Ground-state positivity for the transverse-field Ising model on a bow tie

Each site has a spin ½ with Pauli matrices X, Y, Z, and a string is a product of these. Without a trial state, bound ⟨O⟩ from below in every ground state, for
  (a) H = Z₁Z₂ + Z₁Z₃ + 2Z₂Z₃ + Z₃Z₄ + 2Z₃Z₅ + Z₄Z₅ − 5X₁ − 5X₂ − 5X₃ − 5X₄ − 5X₅
    O = X₂
  (b) H = −Z₁Z₂ − Z₁Z₃ − Z₂Z₃ − Z₃Z₄ − Z₃Z₅ − Z₄Z₅ − 2X₁ − 2X₂ − 2X₃ − 2X₄ − 2X₅
    O = X₅
  (c) H = −Z₁Z₂ − Z₁Z₃ − Z₂Z₃ + Z₃Z₄ + Z₃Z₅ + Z₄Z₅ − 3X₁ − X₂ − X₃ − X₄ − X₅
    O = X₂
  (d) H = −Z₁Z₂ + Z₁Z₃ + Z₂Z₃ + Z₃Z₄ + Z₃Z₅ − Z₄Z₅ − 2X₁ − 2X₂ − X₃ − 2X₄ − 2X₅
    O = X₄

Lower bounds are rounded down. Percentages come from the rounded numbers as printed.

(a) No operator A can lower a ground state's energy E₀, so ⟨A†[H, A]⟩ = ⟨A†(H − E₀)A⟩ ≥ 0. Write Re for the Hermitian part. Squares have nonnegative means in any state. Take
  A₁ = 7Z₂ − 6iY₂
    [H, A₁] = −12Z₁X₂ − 24X₂Z₃ + 70iY₂ − 60Z₂
    Re(A₁†[H, A₁]) = −840 − 72Z₁Z₂ − 144Z₂Z₃ + 850X₂
  A₂ = 6Y₂ + 5iZ₂ + iZ₁X₂ + 2iX₂Z₃
    A₂†A₂ = 66 − 60X₂ + 12Z₁Z₂ + 24Z₂Z₃ + 4Z₁Z₃
Let W = Re(A₁†[H, A₁]) + 6A₂†A₂, and compare it with O term by term:
operator | coefficient in W | in 490·O
X₂ | 850 + 6·(−60) = 490 | 490
Z₁Z₂ | −72 + 6·12 = 0 | 0
Z₂Z₃ | −144 + 6·24 = 0 | 0
Z₁Z₃ | 6·4 = 24 | 0
1 | −840 + 6·66 = −444 | 0
So 490·O = W + 444 − 24Z₁Z₃. As ⟨W⟩ ≥ 0 and no string's mean exceeds 1 in size, ⟨O⟩ ≥ (444 − 24)/490 = 6/7 ≥ 0.8571.

Numerically (uncertified) the mean is 0.978, of which the bound proves 88%.

(b) A commutator with H has mean 0 in any eigenstate. Take
  A₁ = 12Z₅ − 8iY₅ + Z₃
    [H, A₁] = 16Z₃X₅ − 32Z₅ + 16Z₄X₅ + 4iY₃ + 48iY₅
    Re(A₁†[H, A₁]) = −768 + 16Z₃Z₄X₅ + 128Z₄Z₅ + 96Z₃Z₅ + 4X₃ + 848X₅ − 32Y₃Y₅
  A₂ = 8 − 4Z₃Z₅ − 8Z₄Z₅ − 3iZ₃Y₅ + 10iZ₄Y₅
    A₂†A₂ = 253 − 64Z₃Z₅ − 128Z₄Z₅ + 4Z₃Z₄ − 136X₅ − 32Z₃Z₄X₅
  i[H, Z₃Y₅]/2 = −X₅ − Z₃Z₄X₅ − 2Y₃Y₅ + 2Z₃Z₅, whose mean is 0
Let W = Re(A₁†[H, A₁]) + A₂†A₂ − 16(i[H, Z₃Y₅]/2):
operator | in W | in 728·O
X₅ | 848 − 136 − 16·(−1) = 728 | 728
Z₃Z₄X₅ | 16 − 32 − 16·(−1) = 0 | 0
Z₄Z₅ | 128 − 128 = 0 | 0
Z₃Z₅ | 96 − 64 − 16·2 = 0 | 0
X₃ | 4 | 0
Y₃Y₅ | −32 − 16·(−2) = 0 | 0
Z₃Z₄ | 4 | 0
1 | −768 + 253 = −515 | 0
So 728·O = W + 515 − 4X₃ − 4Z₃Z₄. Thus ⟨O⟩ ≥ (515 − 4 − 4)/728 = 39/56 ≥ 0.6964.

Numerically the mean is 0.897, of which the bound proves 78%.

(c) Take
  A₁ = 2Z₂ − iY₂
    [H, A₁] = 2Z₁X₂ + 2X₂Z₃ + 4iY₂ − 2Z₂
    Re(A₁†[H, A₁]) = −8 + 2Z₁Z₂ + 2Z₂Z₃ + 10X₂
  A₂ = 9Z₂ − 4iY₂ − 4Z₁ − 4Z₃
    A₂†A₂ = 129 − 72X₂ − 72Z₁Z₂ − 72Z₂Z₃ + 32Z₁Z₃
Let W = 36Re(A₁†[H, A₁]) + A₂†A₂:
operator | in W | in 288·O
X₂ | 36·10 − 72 = 288 | 288
Z₁Z₂ | 36·2 − 72 = 0 | 0
Z₂Z₃ | 36·2 − 72 = 0 | 0
Z₁Z₃ | 32 | 0
1 | 36·(−8) + 129 = −159 | 0
So 288·O = W + 159 − 32Z₁Z₃. Thus ⟨O⟩ ≥ (159 − 32)/288 = 127/288 ≥ 0.4409.

Numerically the mean is 0.779, of which the bound proves 57%.

(d) Take
  A₁ = 8Z₄ − 6iY₄ − Z₃
    [H, A₁] = −12Z₃X₄ − 24Z₄ + 12X₄Z₅ − 2iY₃ + 32iY₄
    Re(A₁†[H, A₁]) = −384 − 48Z₃Z₄ − 12Z₃X₄Z₅ + 72Z₄Z₅ + 2X₃ + 412X₄ + 12Y₃Y₄
  A₂ = 8X₄ − 8Z₄Z₅ − 3iZ₃Y₄ + 8iY₄Z₅
    A₂†A₂ = 201 + 48Z₃Z₄ − 128Z₄Z₅ + 48Z₃X₄Z₅ − 128X₄ − 48Z₃Z₅
  i[H, Z₃Y₄]/2 = X₄ − Z₃X₄Z₅ − Y₃Y₄ + 2Z₃Z₄, whose mean is 0
Let W = 2Re(A₁†[H, A₁]) + A₂†A₂ + 24(i[H, Z₃Y₄]/2):
operator | in W | in 720·O
X₄ | 2·412 − 128 + 24 = 720 | 720
Z₃Z₄ | 2·(−48) + 48 + 24·2 = 0 | 0
Z₃X₄Z₅ | 2·(−12) + 48 + 24·(−1) = 0 | 0
Z₄Z₅ | 2·72 − 128 = 16 | 0
X₃ | 2·2 = 4 | 0
Y₃Y₄ | 2·12 + 24·(−1) = 0 | 0
Z₃Z₅ | −48 | 0
1 | 2·(−384) + 201 = −567 | 0
So 720·O = W + 567 − 16Z₄Z₅ − 4X₃ + 48Z₃Z₅. Thus ⟨O⟩ ≥ (567 − 16 − 4 − 48)/720 = 499/720 ≥ 0.6930.

Numerically the mean is 0.857, of which the bound proves 81%.